²⁸Ne in the d5/2–s1/2–d3/2 shell model with a Gaussian force

²⁸Ne is modelled as two protons and ten neutrons outside an inert ¹⁶O core, in the finite basis of the orbits 0d5/2, 1s1/2 and 0d3/2 at ε = 0, 0.9 and 5.1 MeV. They interact only through the force v exp(−r₁₂²/(0.6 b)²), for oscillator orbitals of length b, with v = −60, −60, 0 and 0 MeV in triplet-even, singlet-even, triplet-odd and singlet-odd states. Bound the ground-state energy E, the lowest of 640 levels.

Bounds are rounded outwards (lower ones down, upper ones up). Gaps come from the printed numbers, and each set of other percentages is rounded to sum to 100%, counting any unlisted rest.

Diagonal elements of the interaction V, in MeV:
d5/2–d5/2, J = 0…5: −2.05, −1.14, −0.54, −0.73, −0.27, −1.36
d5/2–s1/2, J = 2, 3: −0.48, −1.19 (T = 0) and −0.72, 0 (T = 1)
d5/2–d3/2, J = 1…4: −2.50, −1.13, −0.62, −1.36 (T = 0) and 0, −0.27, 0, −1.09 (T = 1)
s1/2–s1/2, J = 0, 1: −1.68, −1.68
s1/2–d3/2, J = 1, 2: −1.19, −0.72 (T = 0) and 0, −0.48 (T = 1)
d3/2–d3/2, J = 0…3: −1.37, −0.91, −0.32, −1.14
Between J = 0 pairs in d5/2, s1/2, d3/2, V ≈ [−2.05, −0.66, −1.67; −0.66, −1.68, −0.54; −1.67, −0.54, −1.37].

Average over all determinants of protons (d5/2)², neutrons (d5/2)⁶ (s1/2)² (d3/2)². Pair counts times means of the unrounded V, isospin 0 then 1, are 7·(−1.1196) + 21·(−0.4815) for d5/2–d5/2, 2·(−0.8942) + 14·(−0.2981) for d5/2–s1/2, 2·(−1.2422) + 14·(−0.4653) for d5/2–d3/2, 1·(−1.6831) for s1/2–s1/2, 4·(−0.2981) for s1/2–d3/2 and 1·(−0.4923) for d3/2–d3/2. With Σε = 12, this centroid gives E ≤ −24.27.

H is the sum over 66 pairs of V + (ε₁ + ε₂)/11, whose lowest eigenvalues, with their (J, T), are at least −3.474 (0, 1), −3.446 (1, 0), −1.811 (3, 0) and −1.660 (2, 1). So E ≥ 66·(−3.474) ≥ −229.29. By Yang's bound one pair state holds at most 12·14/(2·24) = 7/2 pairs, so filling the multiplets gives E ≥ (21/2)·(−3.474) + (21/2)·(−3.446) + (49/2)·(−1.811) + (41/2)·(−1.660) ≥ −151.06.

Minimizing ⟨H⟩ over two-body density matrices that obey necessary conditions gives a lower bound. Coupled to good angular momentum, the matrix has 63 entries, with ⟨T²⟩ ≥ 20. D, Q and G require ⟨O†O⟩ ≥ 0 for O = aa, a†a† and a†a, and T1 and T2 require ⟨O†O + OO†⟩ ≥ 0 for a†a†a† and a†a†a, in blocks labelled by the rank and isospin of O. Where a row's optimum clearly violates a block not yet imposed, one is named. The last row gives up isospin averaging, to fix exactly Z = 2 valence protons.
conditions | blocks, largest size | E ≥ | gap | violated eigenvalue | time
D | 10, 5 | −229.225 | 4751% | G(1, 0): −5.9 | 20 ms
DQ | 20, 5 | −226.400 | 4684% | G(1, 0): −5.0 | 30 ms
DG | 22, 8 | −39.033 | 249% | Q(3, 0): −0.25 | 40 ms
DQG | 32, 8 | −35.842 | 174% | T2(3/2, 1/2): −0.26 | 90 ms
+T1 | 45, 22 | −32.459 | 94% | T2(3/2, 1/2): −0.082 | 0.2 s
+T2 | 60, 66 | −31.045 | 60% | – | 0.9 s
+sharp Z | 64, 130 | −28.558 | 1.5% | – | 17 s
From above, Hartree–Fock (0.1 s) gives −26.428 and diagonalization (640 states, 60 ms) gives −28.495. So −28.558 ≤ E ≤ −28.495 MeV, with the lower bound from the +sharp Z row, whose own certificate isn't printed. Gaps to that upper bound are shares of 4.225 MeV, the trial state's gain below the centroid.

In the trial state, the DQG certificate's squares make up its gap of 7.347 MeV (G 75%, Q 13%, D 12%). Of its 12 G blocks, these matter most. Listed, from unrounded values, are the lowest eigenvalue at the DQ optimum, the MeV lost if the block is dropped, its squares' value in the trial state, and the main transitions in its leading square.
block | eigenvalue | loss | value | transitions
(1, 0) | −5.00 | 19 | 0.30 | 56% d3/2→d5/2, 18% d5/2→d5/2, 11% s1/2→s1/2
(3, 0) | −5.00 | 6.5 | 0.39 | 41% d3/2→d5/2, 22% s1/2→d5/2, 18% d5/2→d5/2
(2, 0) | −5.00 | 3.8 | 0.54 | 39% d3/2→s1/2, 39% d3/2→d5/2, 6% s1/2→d5/2
(1, 1) | −1.33 | 0.58 | 2.77 | 42% d3/2→d5/2, 21% d5/2→d3/2, 17% d5/2→d5/2
(2, 1) | −1.33 | 0.29 | 1.52 | 24% s1/2→d5/2, 20% d3/2→s1/2, 14% d5/2→d5/2

The orbits' occupations (uncertified), and the number of pairs in the fullest J = 0 isotriplet, with I the total spin:
optimum | d5/2 | s1/2 | d3/2 | pairs | ⟨I²⟩
DQ | 6.00 | 2.00 | 4.00 | 62.42 | −682.8
DQG | 6.62 | 2.21 | 3.17 | 1.44 | 0.0
+T1 | 7.30 | 2.12 | 2.58 | 2.10 | 0.03
+T2 | 7.64 | 2.28 | 2.08 | 1.98 | 0.8
Hartree–Fock | 7.66 | 2.30 | 2.04 | 1.52 | 10.6
diagonalization | 7.70 | 2.16 | 2.14 | 2.19 | 0

Neighbouring nuclei, with the same H, have these two lower bounds and upper bound:
nucleus | DQG | +T2, proton number fixed exactly | E ≤
²⁶Ne | −33.05 | −27.48 | −27.34
²⁷Ne | −34.83 | −27.86 | −27.06
²⁸Ne | −35.85 | −28.56 | −28.49
²⁹Ne | −33.79 | −27.81 | −27.70
Removing a neutron from ²⁸Ne changes E by 0.63 to 1.50 MeV. E(²⁷Ne) + E(²⁹Ne) − 2E(²⁸Ne) is between 1.31 and 2.36, so ²⁸Ne lies below its neighbours' mean.